Three-index conditions on a few orbitals: H₂GeSe with Ge–H at 3.1 Å, (10e, 9o)

The model geometry is planar C2v, with these bond lengths in Å: Ge–Se 2.15; each Ge–H 1.54. Angle: H1–Ge–H2 111°. From there Ge–H1 and Ge–H2 are set to 3.1 Å, the pieces moving rigidly. H is the Coulomb Hamiltonian of 10 electrons in the 9 natural orbitals of a ¹A₁ CASSCF/cc-pVDZ solution, with 29 inner orbitals (15 a₁, 2 a₂, 6 b₁, 6 b₂) kept full. This finite model is defined by its integrals in double precision, and its lower bounds say nothing about the continuum.

Orbitals (C2v labels; main atomic weights):
1 (a₁): σ(Ge–Se); Ge 4s 78%, Se 4p 17%
2 (a₁): σ(Ge–Se); Se 4p 51%, Ge 4p 41%
3 (b₂): mixed; Se 4p 75%, Ge 4p 24%
4 (b₁): π(Ge–Se); Se 4p 75%, Ge 4p 24%
5 (b₂), 6 (a₁): nonbonding; H 1s 97%
7 (b₁): π*(Ge–Se); Ge 4p 72%, Se 4p 25%
8 (b₂): mixed; Ge 4p 71%, Se 4p 24%
9 (a₁): σ*(Ge–Se); Ge 4p 48%, Se 4p 28%

The determinant Φ with occupations |222220000⟩ lies at −4475.9406 hartree. E is H's lowest singlet eigenvalue, in millihartree (mEh) from there, and −E will be called the correlation energy. On which orbitals must T1 and T2′ be imposed to mend the DQG lower bound?

Energy bounds are rounded outwards (lower ones down, upper ones up). The gaps and percentages that follow come from the printed numbers.

⟨H⟩ is linear in the one- and two-electron density matrices (the moments), so its minimum under conditions that every state obeys is a lower bound, here certified in interval arithmetic. The minimizing moments are called the optimum. With annihilators a, occupations n = a†a and their total N, ⟨B†B⟩ ≥ 0 for any linear combination B of monomials aa (D), a†a† (Q) or a†a (G). For aaa (T1) or a†aa (T2), the three-electron terms cancel in ⟨B†B + BB†⟩ ≥ 0. T2′ is ⟨B†B + CC†⟩ ≥ 0, where C is of type a†aa and B adds single annihilators to it. The moments are spin-invariant, and obey the sum rules ⟨X(N − 10)⟩ = ⟨XS_z⟩ = 0 for X = 1 or a†a.

Full CI (1,408 ¹A₁ functions) gives a state Ψ with the leading weights |222220000⟩ 0.484, |222202000⟩ 0.434, |221120110⟩ 0.0089, |221102110⟩ 0.0079, |222020200⟩ 0.0070, |220220020⟩ 0.0063 and occupations 1.979, 1.968, 1.942, 1.940, 1.054, 0.947, 0.069, 0.068, 0.033. With such a weight, Φ may lie well above the Hartree–Fock determinant, which would make relative gaps look smaller. Ψ proves E ≤ −312.125 and is numerically exact, so a lower bound's gap to that is its own slack. DQG gives E ≥ −324.23 in 0.2 s, a gap of 12.105 mEh, or 3.9% of the correlation energy.

Restricted to k orbitals, T1 and T2′ are matrices with one row for each operator, or k(2k² − k + 1) spin-adapted rows. The DQG optimum, with (uncertified) occupations 1.960, 1.953, 1.928, 1.926, 1.083, 0.926, 0.092, 0.092, 0.040, violates them by over 10⁻⁵ on 8 of the 36 pairs, 52 of the 84 triples and 119 of the 126 quadruples of orbitals. An eigenvalue is the least value of a condition's mean square over B with coefficients of norm 1. Each line below adds the conditions on one of the most violated sets to DQG, or on all sets of a size at once, as separate matrices.
orbitals | rows | lowest eigenvalue | E ≥ | DQG gap closed
{5,6} | 14 | −0.0069 | −324.18 | 0.4%
{6,9} | 14 | −0.0053 | −324.21 | 0.2%
{3,6,8} | 48 | −0.013 | −324.19 | 0.3%
{1,4,8} | 48 | −0.010 | −323.89 | 2.8%
{3,5,6} | 48 | −0.010 | −324.17 | 0.5%
{3,5,6,8} | 116 | −0.018 | −324.10 | 1.1%
{3,6,8,9} | 116 | −0.013 | −324.17 | 0.5%
{2,3,6,8} | 116 | −0.013 | −324.19 | 0.3%
{1,3,6,8} | 116 | −0.013 | −323.99 | 2.0%
all pairs | 504 | – | −324.07 | 1.3%
all triples | 4032 | – | −322.67 | 13%

Now grow the best of those quadruples, 1 [σ(Ge–Se)], 3 [mixed], 6 [nonbonding] and 8 [mixed], by adding each time the orbital that exposes the lowest eigenvalue. The DQG optimum violates T1 on the set. Take B₁ = a₃↑a₁↓a₁↑ and B₂ = a₈↓a₈↑a₃↑ (braces are anticommutators).
rounded mean of | Ψ | DQG
{B₁†, B₁} = n₁↑n₁↓n₃↑ + (1−n₁↑)(1−n₁↓)(1−n₃↑) = 1 − n₁↑ − n₁↓ − n₃↑ + n₁↑n₁↓ + n₁↑n₃↑ + n₁↓n₃↑ | 0.960 | 0.961
{B₂†, B₂} = n₃↑n₈↑n₈↓ + (1−n₃↑)(1−n₈↑)(1−n₈↓) | 0.005 | 0.003
{B₁†, B₂} = [n₃↑ + (1−n₃↑)]a†₁↑a†₁↓a₈↓a₈↑ = a†₁↑a†₁↓a₈↓a₈↑ | −0.058 | −0.085
In the last column the cross term's size exceeds the Cauchy–Schwarz limit √(0.961×0.003) = 0.054. For B = B₁ + 8B₂, ⟨B†B + BB†⟩ = 0.961 + 64×0.003 − 16×0.085 = −0.207, against 0.352 in Ψ.
The DQG optimum violates T2′ on the set. For B = a†₆↓a₈↑a₃↑, {B†, B} = n₃↑(1−n₆↓)n₈↑ + (1−n₃↑)n₆↓(1−n₈↑) = n₆↓ − n₃↑n₆↓ + n₃↑n₈↑ − n₆↓n₈↑ has the mean 0.004 in Ψ, but −0.012 in that optimum. With 116 rows on {1,3,6,8} (0.2 s), E ≥ −323.99: 2.0% of the DQG gap is closed.

Adding orbital 2, 4, 5, 7 or 9 would expose an eigenvalue of −0.0055, −0.011, −0.011, −0.0077 or −0.0060, so 5 [nonbonding] is next. The previous optimum violates T1 on the enlarged set. For B = a₆↓a₆↑a₅↑, {B†, B} = n₅↑n₆↑n₆↓ + (1−n₅↑)(1−n₆↑)(1−n₆↓) = 1 − n₅↑ − n₆↑ − n₆↓ + n₅↑n₆↑ + n₅↑n₆↓ + n₆↑n₆↓ has the mean 0.001 in Ψ, but −0.004 in that optimum.
The previous optimum violates T2′ on the enlarged set. Take B₁ = a†₁↓a₈↓a₆↑ and B₂ = a†₁↓a₅↓a₁↑.
rounded mean of | Ψ | optimum
{B₁†, B₁} = (1−n₁↓)n₆↑n₈↓ + n₁↓(1−n₆↑)(1−n₈↓) = n₁↓ − n₁↓n₆↑ − n₁↓n₈↓ + n₆↑n₈↓ | 0.5081 | 0.5237
{B₂†, B₂} = n₁↑(1−n₁↓)n₅↓ + (1−n₁↑)n₁↓(1−n₅↓) | 0.0018 | 0.0011
{B₁†, B₂} = [(1−n₁↓) + n₁↓]a†₆↑a†₈↓a₅↓a₁↑ = a†₆↑a†₈↓a₅↓a₁↑ | 0.0080 | 0.0369
In the last column the cross term's size exceeds the Cauchy–Schwarz limit √(0.5237×0.0011) = 0.0240. For B = B₁ − 10B₂, ⟨B†B + BB†⟩ = 0.5237 + 100×0.0011 − 20×0.0369 = −0.1043, against 0.5281 in Ψ. With 230 rows on {1,3,5,6,8} (0.3 s), E ≥ −323.42: 6.7% of the DQG gap is closed.

Adding orbital 2, 4, 7 or 9 would expose an eigenvalue of −0.012, −0.011, −0.0071 or −0.010, so 2 [σ(Ge–Se)] is next. The previous optimum violates T1 on the enlarged set. Take B₁ = a₈↑a₅↓a₅↑, B₂ = a₆↑a₅↓a₁↑ and B₃ = a₆↑a₅↓a₂↑.
rounded mean of | Ψ | optimum
{B₁†, B₁} = n₅↑n₅↓n₈↑ + (1−n₅↑)(1−n₅↓)(1−n₈↑) = 1 − n₅↑ − n₅↓ − n₈↑ + n₅↑n₅↓ + n₅↑n₈↑ + n₅↓n₈↑ | 0.4730 | 0.4568
{B₂†, B₂} = n₁↑n₅↓n₆↑ + (1−n₁↑)(1−n₅↓)(1−n₆↑) | 0.0009 | 0.0049
{B₃†, B₃} = n₂↑n₅↓n₆↑ + (1−n₂↑)(1−n₅↓)(1−n₆↑) | 0.0010 | 0.0027
{B₁†, B₂} = [n₅↓ + (1−n₅↓)]a†₅↑a†₈↑a₆↑a₁↑ = a†₅↑a†₈↑a₆↑a₁↑ | 0.0029 | 0.0069
{B₁†, B₃} = [n₅↓ + (1−n₅↓)]a†₅↑a†₈↑a₆↑a₂↑ = a†₅↑a†₈↑a₆↑a₂↑ | −0.0069 | −0.0247
{B₂†, B₃} = [n₅↓n₆↑ − (1−n₅↓)(1−n₆↑)]a†₁↑a₂↑ = −(1 − n₅↓ − n₆↑)a†₁↑a₂↑ | 0.0000 | 0.0030
For B = B₁ − 7B₂ + 11B₃, the last column gives ⟨B†B + BB†⟩ = 0.4568 + 49×0.0049 + 121×0.0027 − 14×0.0069 − 22×0.0247 − 154×0.0030 = −0.0784, against 0.4457 in Ψ.
The previous optimum violates T2′ on the enlarged set. Take B₁ = a†₁↓a₆↑a₂↑ and B₂ = a†₁↓a₆↑a₁↑.
rounded mean of | Ψ | optimum
{B₁†, B₁} = (1−n₁↓)n₂↑n₆↑ + n₁↓(1−n₂↑)(1−n₆↑) = n₁↓ − n₁↓n₂↑ − n₁↓n₆↑ + n₂↑n₆↑ | 0.0120 | 0.0100
{B₂†, B₂} = n₁↑(1−n₁↓)n₆↑ + (1−n₁↑)n₁↓(1−n₆↑) | 0.0014 | 0.0003
{B₁†, B₂} = [(1−n₁↓)n₆↑ − n₁↓(1−n₆↑)]a†₂↑a₁↑ = −(n₁↓ − n₆↑)a†₂↑a₁↑ | 0.0019 | 0.0045
In the last column the cross term's size exceeds the Cauchy–Schwarz limit √(0.0100×0.0003) = 0.0017. For B = B₁ − 2B₂, ⟨B†B + BB†⟩ = 0.0100 + 4×0.0003 − 4×0.0045 = −0.0068, against 0.0100 in Ψ. With 402 rows on {1,2,3,5,6,8} (0.5 s), E ≥ −322.11: 18% of the DQG gap is closed.

Adding orbital 4, 7 or 9 would expose an eigenvalue of −0.012, −0.0086 or −0.016, so 9 [σ*(Ge–Se)] is next. With 644 rows on {1,2,3,5,6,8,9} (1.3 s), E ≥ −318.57: 47% of the DQG gap is closed.

Adding orbital 4 or 7 would expose an eigenvalue of −0.011 or −0.0065, so 4 [π(Ge–Se)] is next. With 968 rows on {1,2,3,4,5,6,8,9} (1.7 s), E ≥ −317.36: 57% of the DQG gap is closed.

Orbital 7 [π*(Ge–Se)] comes last. With 1,386 rows on {1,2,3,4,5,6,7,8,9} (3.2 s), E ≥ −312.772: 95% of the DQG gap is closed, and 0.647 mEh (0.21% of the correlation energy) is left.

Leaving one orbital out loses part of the full gain, from DQG to T1 and T2′ on all orbitals:
orbital | occupation in Ψ | E ≥ | share of the full gain lost
1 [σ(Ge–Se)] | 1.979 | −320.45 | 67%
2 [σ(Ge–Se)] | 1.968 | −319.03 | 55%
3 [mixed] | 1.942 | −317.95 | 45%
4 [π(Ge–Se)] | 1.940 | −317.47 | 41%
5 [nonbonding] | 1.054 | −315.39 | 23%
6 [nonbonding] | 0.947 | −315.96 | 28%
7 [π*(Ge–Se)] | 0.069 | −317.36 | 40%
8 [mixed] | 0.068 | −318.40 | 49%
9 [σ*(Ge–Se)] | 0.033 | −318.45 | 50%

So 8 of the 9 orbitals, with 70% of the rows, bring 60% of what all 9 gain.